A massless particle in the Morse potential: local-energy bounds for a nonlocal operator

In the continuum in three dimensions (ħ = c = 1), H = |p| + V(r), where |p| = √(−∇²) and V = 20(2e^(−2r) − 2e^(−r)). Bound the lowest level E for ℓ = 0, ℓ = 1 and ℓ = 3. Gaps are relative to the binding energy.

Bounds are rounded outwards (lower ones down, upper ones up). Gaps come from the printed numbers.

Dividing out r^ℓ turns each sector into the radial problem in D = 3 + 2ℓ dimensions. The kernel of |p| is negative off the diagonal, so Barta's inequality survives: E ≥ inf L, with L = V + (|p|ψ)/ψ, for any positive ψ. Take ψ = z^h Q(z), with z = a²/(a² + r²), h = (D + 1)/2 and a polynomial Q. Since z^h is the Poisson kernel, |p| acts on it by a derivative in a, and further derivatives give |p|z^(h+j) = z^h Tⱼ(z)/a, with T₀ = 2hz − 1 and Tⱼ₊₁ = Tⱼ + [Tⱼ/2 − (1 − z)(hTⱼ + zTⱼ′)]/(h + j). For each number of terms, a is chosen anew and linear programs choose Q, which is rounded to integers, and interval arithmetic proves each infimum. The tables show L at a few radii, the Ritz upper bound from the same functions, and the gap between the two bounds.

For ℓ = 0, D = 3, and the recursion starts with T₀ = −1 + 4z, T₁ = −1/4 − 2z + 6z², T₂ = −1/8 − z/2 − 3z² + 8z³ and T₃ = −5/64 − z/4 − 3z²/4 − 4z³ + 10z⁴.
- a = 1.2 and Q = 1 give L = V + (−5 + 20z)/6 ≥ −8.43, tightest at r ≈ 0.80. This ψ has ⟨|p|⟩ = 5/4 and ⟨V⟩ ≈ −8.3288.
- a = 0.8 and Q = 9 − 8z give L = V + (−35 + 260z − 240z²)/(4Q) ≥ −8.16, tightest at r ≈ 0.84.
- a = 1 and Q = 1 + 27z − 26z² give L = V + (−9 − 74z + 480z² − 416z³)/(2Q) ≥ −8, tightest at r ≈ 0.87.
- a = 1.5 and Q = 51 − 283z + 536z² − 299z³ give L = V + (−1529 + 36912z − 197232z² + 350976z³ − 191360z⁴)/(96Q) ≥ −7.76, tightest at r ≈ 0.73.
- a = 1 and Q = 82 − 1019z + 5520z² − 10349z³ + 8126z⁴ − 2341z⁵ give L ≥ −7.652, tightest at r ≈ 0.53 and 0.95.
terms | L(0.15) | L(0.5) | L(1) | L(2) | L(5) | lower | upper | gap | lower bound's time
1 | −2.35 | −7.54 | −8.17 | −4.63 | −0.92 | −8.43 | −7.078 | 18% | 10 ms
2 | −6.33 | −7.40 | −8.03 | −4.80 | −1.08 | −8.16 | −7.338 | 11% | 0.2 s
3 | −7.04 | −7.36 | −7.93 | −5.42 | −3.06 | −8 | −7.618 | 5.0% | 0.2 s
4 | −7.50 | −7.67 | −7.67 | −6.12 | −0.15 | −7.76 | −7.606 | 2.0% | 0.3 s
6 | −7.609 | −7.650 | −7.651 | −7.531 | −0.929 | −7.652 | −7.6393 | 0.17% | 0.6 s
With up to eight terms Ritz reaches −7.6398, which leaves a gap of 0.16% of the binding energy, itself about 7.64.

For ℓ = 1, D = 5, and the recursion starts with T₀ = −1 + 6z, T₁ = −1/6 − 2z + 8z², T₂ = −1/16 − 3z/8 − 3z² + 10z³ and T₃ = −1/32 − 3z/20 − 3z²/5 − 4z³ + 12z⁴.
- a = 1.2 and Q = 1 give L = V + (−5 + 30z)/6 ≥ −7.3, tightest at r ≈ 0.86. This ψ has ⟨|p|⟩ = 25/12 and ⟨V⟩ ≈ −8.4582.
- a = 1 and Q = 7 − 6z give L = V + (−6 + 54z − 48z²)/Q ≥ −7.19, tightest at r ≈ 0.83.
- a = 2 and Q = 4 − 15z + 15z² give L = V + (−39 + 774z − 2640z² + 2400z³)/(32Q) ≥ −7.04, tightest at r ≈ 0.86.
- a = 1.5 and Q = 36 − 197z + 367z² − 202z³ give L = V + (−2375 + 60321z − 306696z² + 537360z³ − 290880z⁴)/(180Q) ≥ −6.825, tightest at r ≈ 0.74.
- a = 1.2 and Q = 20 − 175z + 583z² − 576z³ + 68z⁴ + 86z⁵ give L ≥ −6.747, tightest at r ≈ 0.52 and 0.97.
terms | L(0.2) | L(0.5) | L(1) | L(2) | L(5) | lower | upper | gap | lower bound's time
1 | −1.90 | −6.12 | −7.18 | −4.19 | −0.83 | −7.3 | −6.374 | 14% | 9 ms
2 | −4.68 | −6.60 | −7.05 | −4.18 | −0.86 | −7.19 | −6.463 | 11% | 0.2 s
3 | −2.13 | −6.08 | −6.97 | −6.18 | 0.07 | −7.04 | −6.652 | 5.8% | 0.3 s
4 | −6.559 | −6.753 | −6.766 | −5.064 | −0.066 | −6.825 | −6.7102 | 1.7% | 0.4 s
6 | −5.392 | −6.745 | −6.747 | −6.387 | −0.322 | −6.747 | −6.7306 | 0.24% | 0.5 s
With up to eight terms Ritz reaches −6.7308, which leaves a gap of 0.24% of the binding energy, itself about 6.73.

For ℓ = 3, D = 9, and the recursion starts with T₀ = −1 + 10z, T₁ = −1/10 − 2z + 12z², T₂ = −1/40 − z/4 − 3z² + 14z³ and T₃ = −1/112 − z/14 − 3z²/7 − 4z³ + 16z⁴.
- a = 1.2 and Q = 1 give L = V + (−5 + 50z)/6 ≥ −5.22, tightest at r ≈ 1.0. This ψ has ⟨|p|⟩ = 15/4 and ⟨V⟩ ≈ −8.4826.
- a = 1 and Q = 9 − 8z give L = V + (−41 + 530z − 480z²)/(5Q) ≥ −5.16, tightest at r ≈ 1.1.
- a = 0.8 and Q = 6 − 15z + 10z² give L = V + (−95 + 1750z − 4200z² + 2800z³)/(16Q) ≥ −5.04, tightest at r ≈ 0.61 and 1.1.
- a = 1.5 and Q = 31 − 184z + 372z² − 214z³ give L = V + (−5597 + 168080z − 905040z² + 1697920z³ − 958720z⁴)/(420Q) ≥ −4.907, tightest at r ≈ 0.90.
- a = 1.2 and Q = 433 − 4604z + 19557z² − 32697z³ + 23783z⁴ − 6423z⁵ give L ≥ −4.8727, tightest at r ≈ 1.7.
terms | L(0.2) | L(0.6) | L(1.2) | L(2.5) | L(6) | lower | upper | gap | lower bound's time
1 | 1.34 | −4.07 | −5.09 | −2.29 | −0.61 | −5.22 | −4.732 | 10% | 8 ms
2 | −2.14 | −4.18 | −5.08 | −2.43 | −0.71 | −5.16 | −4.789 | 7.6% | 0.2 s
3 | 8.08 | −5.03 | −5.00 | −2.57 | −0.81 | −5.04 | −4.833 | 4.3% | 0.2 s
4 | −4.861 | −4.832 | −4.876 | −1.786 | 0.067 | −4.907 | −4.8633 | 0.90% | 0.3 s
6 | −4.592 | −4.8722 | −4.8706 | −3.220 | −0.043 | −4.8727 | −4.86808 | 0.095% | 0.8 s
With up to eight terms Ritz reaches −4.86818, which leaves a gap of 0.093% of the binding energy, itself about 4.87.

The step from ℓ = 0 to ℓ = 1 is between 0.892 and 0.922.